Temple's bound by hand for the lowest Pᵉ level of charges −3, −1, +6 with masses 3, 2, ∞

Particles 1, 2 and 3 have charges −3, −1, +6 and masses 3, 2, ∞, and move in continuous space. With ħ = 1,
H = p₁²/6 + p₂²/4 − 18/r₁ − 6/r₂ + 3/r₁₂,
where r₁ and r₂ are measured from particle 3.
The Pᵉ sector has L = 1 and even parity. It has no s orbitals, so its continuum starts at E∞ = −121.5, the 2p energy of the pair (1, 3). Enclose its lowest level E₁ with a single exponential, relative to the binding energy B = E∞ − E₁.

Bounds are rounded outwards (lower ones down, upper ones up). Gaps and the final percentages come from the printed numbers.

The next level. Removing the positive term 3/r₁₂ lowers the first levels to −130.5 (2p2p), −125.5 (2p3p), −123.75 (2p4p) and −122.94 (2p5p). On 2p2p, 2p3p and 2p4p, r₁₂ has the matrix D ≈ [0.428658, −0.144599, −0.0600926; −0.144599, 1.04705, −0.311827; −0.0600926, −0.311827, 1.91971], and by Cauchy–Schwarz 1/r₁₂ is at least the operator that is D⁻¹ on them and 0 elsewhere (Bazley's projection). Adding 3D⁻¹ to their energies gives [−123.0533, 1.1536, 0.4205; 1.1536, −122.3104, 0.5542; 0.4205, 0.5542, −122.0841], with eigenvalues −123.8939, −122.5372 and −121.0167. 2p5p and the higher states stay put, so, rounding down, E₂ ≥ −122.94. With no level in between, (H − E₁)(H + 122.94) ≥ 0, which is Temple's E₁ ≥ ⟨H⟩ − σ²/(−122.94 − ⟨H⟩) for a state with ⟨H⟩ < −122.94 and variance σ².

An uncorrelated function. Take φ = A exp(−27r₁ − 2.4r₂), with wⱼ = xⱼ + iyⱼ, A = w₁z₂ − z₁w₂ and θᵢ the angle at particle i:
Hφ/φ = −122.94 − 3.6/r₂ + 3/r₁₂.
Here ⟨1/r₂⟩ = 1.2 and ⟨1/r₁₂⟩ ≈ 1.19085, so ⟨H⟩ ≈ −122.9400 − 4.3200 + 3.5726 = −123.6874, which rounds up to −123.687. Also ⟨1/r₁₂²⟩ ≈ 1.87866, ⟨1/r₂²⟩ = 1.92 and ⟨1/(r₂r₁₂)⟩ ≈ 1.88442. The covariances of 1/r₂ and 1/r₁₂ are
[0.4800, 0.4554; 0.4554, 0.4605].
Weighted by the coefficients in Hφ/φ, the diagonal gives 6.221 + 4.145 and the cross terms −9.837, so σ² ≈ 0.529. Subtracting 0.529/0.747 gives −124.396 ≤ E₁ ≤ −123.687.

A correlated function. Take φ = A exp(−27r₁ − 2.8r₂ + 0.1r₁₂):
Hφ/φ ≈ −123.4642 − 3.2/r₂ + 17/(6r₁₂) + 0.9 cos θ₁ + 0.14 cos θ₂.
Here ⟨1/r₂⟩ ≈ 1.3505, ⟨1/r₁₂⟩ ≈ 1.3366, ⟨cos θ₁⟩ ≈ 0.10271 and ⟨cos θ₂⟩ ≈ 0.99043, so ⟨H⟩ ≈ −123.4642 − 4.3216 + 3.7870 + 0.0924 + 0.1387 = −123.7677, which rounds up to −123.767. The covariances of 1/r₂, 1/r₁₂, cos θ₁ and cos θ₂ are
[0.6087, 0.5696, 0.04219, −0.01089; 0.5696, 0.5761, −0.001080, −0.01041; 0.04219, −0.001080, 0.1984, −7.713e-4; −0.01089, −0.01041, −7.713e-4, 5.162e-4].
Weighted by the coefficients in Hφ/φ, the diagonal gives 6.233 + 4.625 + 0.161 + 0.00001 and the cross terms −10.576, so σ² ≈ 0.443. Subtracting 0.443/0.827 gives −124.303 ≤ E₁ ≤ −123.767.

For scale, a separate calculation with 111 Hylleraas terms gives −123.811631 ≤ E₁ ≤ −123.811610, whose upper end gives B ≈ 2.31. These are several choices of exp(−αr₁ − βr₂ + γr₁₂), some tuned on a coarse grid:
choice | α, β, γ | E₁ ≤ | σ² | E₁ ≥ | gap/B
hydrogenic | 27, 6, 0 | −121.877 | 22.2 | none, as ⟨H⟩ > −122.94 | –
tuned for ⟨H⟩ at γ = 0 | 27, 3.2, 0 | −123.803 | 0.700 | −124.615 | 0.35
tuned for Temple at γ = 0 | 27, 2.4, 0 | −123.687 | 0.529 | −124.396 | 0.31
tuned for ⟨H⟩ | 27, 3.2, 0.1 | −123.807 | 0.464 | −124.343 | 0.23
tuned for Temple | 27, 2.8, 0.1 | −123.767 | 0.443 | −124.303 | 0.23
exact cusps | 27, 6, 1.8 | −123.051 | 49.6 | −570 | 190

One more term, ψ = (1 + t f) A exp(−27r₁ − 2.8r₂ + 0.1r₁₂), with t chosen for the lower bound:
f | t | E₁ ≤ | σ² | E₁ ≥ | gap/B
r₁₂² | −0.022 | −123.775 | 0.403 | −124.258 | 0.21
r₁r₂ cos θ₃ | 0.051 | −123.7678 | 0.3985 | −124.250 | 0.21
The table leaves out f = r₁₂, (r₁ − r₂)², r₁r₂, r₁, r₂, r₂² and (r₁₂ − r₂), each of which removes under 3% of the lower bound's error. For f = r₁r₂ cos θ₃, in Lehmann's form, E₁ ≥ −122.94 + ‖(H + 122.94)ψ‖²/⟨ψ|H + 122.94|ψ⟩ ≈ −122.94 − (1.1275 − 1.7152t + 16.851t²)/(0.82757 + 0.014636t − 0.17262t²), which at t = 0.051 is at least −124.250.

Measured from −123.811610, that function's upper bound is 1.9% of B higher and its lower bound 19% lower, against 290% without repulsion. Bazley's small matrix itself gives E₁ ≥ −123.894, which is 3.6% lower, and so beats every Temple bound from these one- and two-term functions.